The Neumann gap of a polyomino of 14 squares

· · · · A B C
· · · · D · ·
· · E F G · ·
H I J K L · ·
M · · N · · ·

With ∂ψ/∂n = 0 on the boundary of these 14 unit squares, the continuum −∇² has λ₁ = 0. Bound λ₂. Does the Payne–Weinberger bound for convex regions survive?

Bounds are rounded outwards (lower ones down, upper ones up). Widths and ratios come from the printed bounds.

Let m be the mean of ψ on a square. Over adjacent pairs, Σ(m − m′)² ≤ ∫|∇ψ|², and the variance within the squares is at most ∫|∇ψ|²/π². Adding the variances between and within them gives 1/λ₂ ≤ 1/a + 1/π², where a is the gap of the squares' graph Laplacian.

Dropping JK and KL leaves a tree. Join every pair of squares by its path. By Cauchy–Schwarz, 14/a is at most the largest total length of the paths through one link.

link | smaller side | sizes | each side's summed distances to it | total length
FG | ABCDGL | 6, 8 | 11, 18 | 6×8 + 8×11 + 6×18 = 244
EF | EHIJM | 5, 9 | 10, 20 | 5×9 + 9×10 + 5×20 = 235
EJ | HIJM | 4, 10 | 6, 29 | 4×10 + 10×6 + 4×29 = 216
DG | ABCD | 4, 10 | 6, 27 | 4×10 + 10×6 + 4×27 = 208
IJ | HIM | 3, 11 | 3, 39 | 3×11 + 11×3 + 3×39 = 183
AD | ABC | 3, 11 | 3, 37 | 3×11 + 11×3 + 3×37 = 177
HI | HM | 2, 12 | 1, 50 | 2×12 + 12×1 + 2×50 = 136
AB | BC | 2, 12 | 1, 48 | 2×12 + 12×1 + 2×48 = 132
FK | KN | 2, 12 | 1, 32 | 2×12 + 12×1 + 2×32 = 100
HM | M | 1, 13 | 0, 62 | 13 + 62 = 75
BC | C | 1, 13 | 0, 60 | 13 + 60 = 73
KN | N | 1, 13 | 0, 44 | 13 + 44 = 57
GL | L | 1, 13 | 0, 36 | 13 + 36 = 49

So a ≥ 7/122 and λ₂ ≥ 0.0570. The full Laplacian has the diagonal (2, 2, 1, 2, 2, 3, 3, 2, 2, 3, 4, 2, 1, 1). With 0.107 taken off it, the pivots are 1.89, 1.36, 0.160, 0.225, 1.89, 2.36, −1.97, 1.89, 1.36, 1.54, 2.66, 2.21, 0.029, 0.017. Only G's is negative, so a > 0.107 and λ₂ ≥ 0.105. From above, try a bilinear ψ with these corner values:

  ·   ·   ·   ·  17  19  22  24
  ·   ·   ·   ·  14  16  22  24
  ·   ·  −6  −4   4   7   ·   ·
−18 −16  −9  −5  −1   1   ·   ·
−18 −17 −11  −5  −3  −1   ·   ·
−19 −19   ·  −4  −5   ·   ·   ·

Summed from A to N, ∫|∇ψ|² = (78 + 144 + 24 + 580 + 82 + 286 + 220 + 16 + 268 + 160 + 64 + 48 + 16 + 12)/6 = 333, ∫ψ² = (9840 + 14112 + 19056 + 4072 + 1336 + 220 + 382 + 10720 + 6454 + 2104 + 472 + 60 + 11998 + 654)/36 = 6790/3 and ∫ψ = −1/4. Without its mean, ψ gives λ₂ ≤ 0.148. On triangles of diameter h, Crouzeix–Raviart elements with Liu's correction, and conforming linear ones, give these lower and upper bounds:

h | edges | lower | upper | width/upper | time
1 | 97 | 0.117 | 0.148 | 21% | 9 ms
1/2 | 362 | 0.124 | 0.137 | 9.5% | 20 ms
1/4 | 1396 | 0.1280 | 0.1325 | 3.4% | 30 ms
1/8 | 5480 | 0.1292 | 0.1311 | 1.4% | 0.2 s (also bounding λ₃ to λ₆)

The farthest corners are 7 apart across and 5 in height. For a convex region, Payne and Weinberger would give λ₂ ≥ π²/74 = 0.133. Here that is false: it is 1.01 times the upper bound 0.1311.